Exact dimer ground states of a spin-½ chain with two dimers per cell

Each cell n ∈ ℤ has spins aₙ, bₙ, cₙ and dₙ of length ½ (ħ = 1), in that order. With Tₙ = aₙ + bₙ and Uₙ = cₙ + dₙ,

H = D + λV, D = Σₙ [0.5 Tₙ² + 0.5 Uₙ²], V = Σₙ [dₙ·Tₙ + dₙ·Uₙ₊₁ + cₙ₊₁·Uₙ].

Singlets on these dimers have energy 0. Bracket the range −λ₋ ≤ λ ≤ λ₊ in which no state is lower.

If C is a spin, or a sum of spins, outside a dimer of total spin T, and has length at most ℓ, then −r T²/2 ≤ C·T ≤ ℓ T²/2, with r = 1 for ℓ = ½ and ℓ + 1 otherwise, the triplet being the worst case. H ≥ 0 as long as each dimer's term in D pays for its terms in λV.

For λ > 0, the terms of V, grouped by dimer, obey dₙ·Tₙ ≥ −Tₙ²/2 and (dₙ₋₁ + cₙ₊₁)·Uₙ ≥ −2 Uₙ²/2, so λ₊ ≥ 1/2.

Any state with ⟨λV⟩ < 0 wins once |λ| > ⟨D⟩/|⟨V⟩|. As a product state that repeats every cell, couple a₁ with b₁ to a singlet, so that ⟨a₁·b₁⟩ = −3/4; likewise d₁ with c₂. Per cell this has ⟨D⟩ = 3/4 and ⟨V⟩ = −3/2, so λ₊ ≤ 1/2. So λ₊ = 1/2 exactly.

For λ < 0, the terms of −V, grouped by dimer, obey −dₙ·Tₙ ≥ −(1/2) Tₙ²/2 and −(dₙ₋₁ + cₙ₊₁)·Uₙ ≥ −Uₙ²/2, so λ₋ ≥ 1.

As a product state that repeats every cell, couple a₁ with b₁ to a singlet, so that ⟨a₁·b₁⟩ = −3/4; point c₁, d₁ up. Per cell this has ⟨D⟩ = 1 and ⟨V⟩ = 1, so λ₋ ≤ 1. So λ₋ = 1 exactly.